Bounds on the charge gap of the trivinylmethyl radical in the Hubbard model

The molecule is C₇H₉, with the SMILES [CH2]C=C(C=C)C=C. Its seven carbons, numbered in that order, have one π orbital each, and the six bonds are 1–2–3–4–5, 6–7 and 3–6. The Hamiltonian is H = −t Σ hᵢⱼ + U Σ nᵢ↑nᵢ↓, where hᵢⱼ = Σσ (c†ᵢσ cⱼσ + h.c.) hops along a bond. Here t = 1 and U = 4, so energies are in units of t.

E(N) is the lowest energy of this finite lattice model with N π electrons and any spin. We bound Δ = E(8) + E(6) − 2E(7), the model's ionization energy less its electron affinity.

Bounds are rounded outwards (lower ones down, upper ones up, after a tiny safety margin that can shift even round values). Differences and percentages come from the printed numbers.

The Hückel levels are ±2, ±1 (twice) and 0, so seven free electrons leave an open shell, with one in the orbital at 0. Atom by atom, the frontier orbital is (0.50, 0, −0.50, 0, 0.50, 0, 0.50) at 0. The graph is bipartite, so particle–hole symmetry gives E(8) = E(6) + 4.

energy | N = 6 | N = 7 | N = 8 | second difference
free electrons | −8.000 | −8.000 | −8.000 | 0.000
least interaction energy | 0 | 0 | 4 | 4
best determinant found (upper bounds) | −3.637 | −2.816 | 0.363 | 2.358
Lanczos vector (upper bounds) | −4.722 | −3.572 | −0.722 | 1.700

The Lanczos vectors have spins 0, 1/2 and 0. To prove Δ > 0, lower bounds on E(6) and E(8) must add up to more than 2×(−3.572) = −7.144. For each N we minimize ⟨H⟩ over moments for which ⟨A†B⟩ is a positive semidefinite matrix and ⟨A†(Σnᵢ − N)⟩ = 0, averaging over the six permutations of the atoms that preserve H, and verify the dual solution in interval arithmetic. For N = 7 every multiplet has a member with total Sᶻ = ½, so that is fixed too. Rung 0 draws A and B from 1, cᵢσ, nᵢ, nᵢ↑nᵢ↓, cᵢ↑cᵢ↓ and the spins Sᵢ, and each later rung adds a family, all together with adjoints, spin-rotated images and i ↔ j.

rung | added | most moments | seconds | E(6) ≥ | E(7) ≥ | E(8) ≥ | Δ ≥ | Δ ≤
0 | – | 52 | 0.3 | −8.001 | −8.001 | −4.001 | −4.858 | 10.558
1 | nᵢ↓cᵢ↑ on the 7 atoms | 68 | 0.3 | −5.317 | −3.980 | −1.317 | 0.510 | 2.516
2 | Sᶻᵢcⱼ↑ + S⁻ᵢcⱼ↓ on the 6 bonds | 108 | 0.4 | −4.881 | −3.709 | −0.881 | 1.382 | 1.974
3 | Sᶻᵢcₖ↑ + S⁻ᵢcₖ↓ on the 6 pairs i, k two bonds apart | 163 | 0.7 | −4.844 | −3.646 | −0.844 | 1.456 | 1.848
4 | nᵢcⱼ↑ on the 6 bonds | 225 | 1.3 | −4.794 | −3.629 | −0.794 | 1.556 | 1.814
5 | c†ᵢσ cⱼσ′ and cᵢσ cⱼσ′ on the 6 bonds | 261 | 1.7 | −4.785 | −3.628 | −0.785 | 1.574 | 1.812
6 | c†ⱼ↓cᵢ↑cᵢ↓ on the 6 bonds | 330 | 2.3 | −4.752 | −3.608 | −0.752 | 1.640 | 1.772
7 | the spin-½ parts of c†cc, one factor per atom, on the 6 connected triples | 533 | 9.0 | −4.731 | −3.588 | −0.731 | 1.682 | 1.732

Rung 1 is the first to prove Δ > 0. By the last, seven electrons are favoured over both 6 and 8 for every chemical potential between −3.572 + 4.731 = 1.159 and −0.731 + 3.572 = 2.841. Rung 2 shows that the determinants' 2.358 is too high. The last brackets on the three energies are 0.009, 0.016 and 0.009 wide, which makes that on Δ 0.050 wide, or 2.9% of the trial states' |Δ|.

Rung 7 gives these bounds when it is told less about the sector.

rung 7 with | E(6) ≥ | E(7) ≥ | E(8) ≥ | Δ ≥ | Δ ≤
no condition on Sᶻ | −4.731 | −3.624 | −0.731 | 1.682 | 1.804
only ⟨Σnᵢ⟩ = N | −4.731 | −3.624 | −0.731 | 1.682 | 1.804

These are some of the last rung's uncertified moments, with the symmetry-averaged trial states' in brackets.

moment | N = 6 | N = 7 | N = 8
⟨n₁⟩ | 0.875 (0.875) | 1.000 (1.000) | 1.125 (1.125)
⟨n₂⟩ | 0.882 (0.883) | 1.000 (1.000) | 1.118 (1.117)
⟨n₃⟩ | 0.730 (0.727) | 1.000 (1.000) | 1.270 (1.273)
Σ⟨nᵢ↑nᵢ↓⟩ | 0.446 (0.451) | 0.614 (0.618) | 1.446 (1.451)

For other values of U rung 7 gives:

U | E(6) | E(7) | E(8) | Δ ≥ | trial Δ | Δ ≤
1 | [−6.833, −6.832] | [−6.466, −6.464] | [−5.833, −5.832] | 0.262 | 0.264 | 0.268
2 | [−5.930, −5.928] | [−5.240, −5.235] | [−3.930, −3.928] | 0.610 | 0.614 | 0.624
8 | [−3.610, −3.588] | [−2.063, −2.044] | [4.390, 4.412] | 4.868 | 4.912 | 4.950
16 | [−2.858, −2.836] | [−1.077, −1.065] | [13.142, 13.164] | 12.414 | 12.458 | 12.482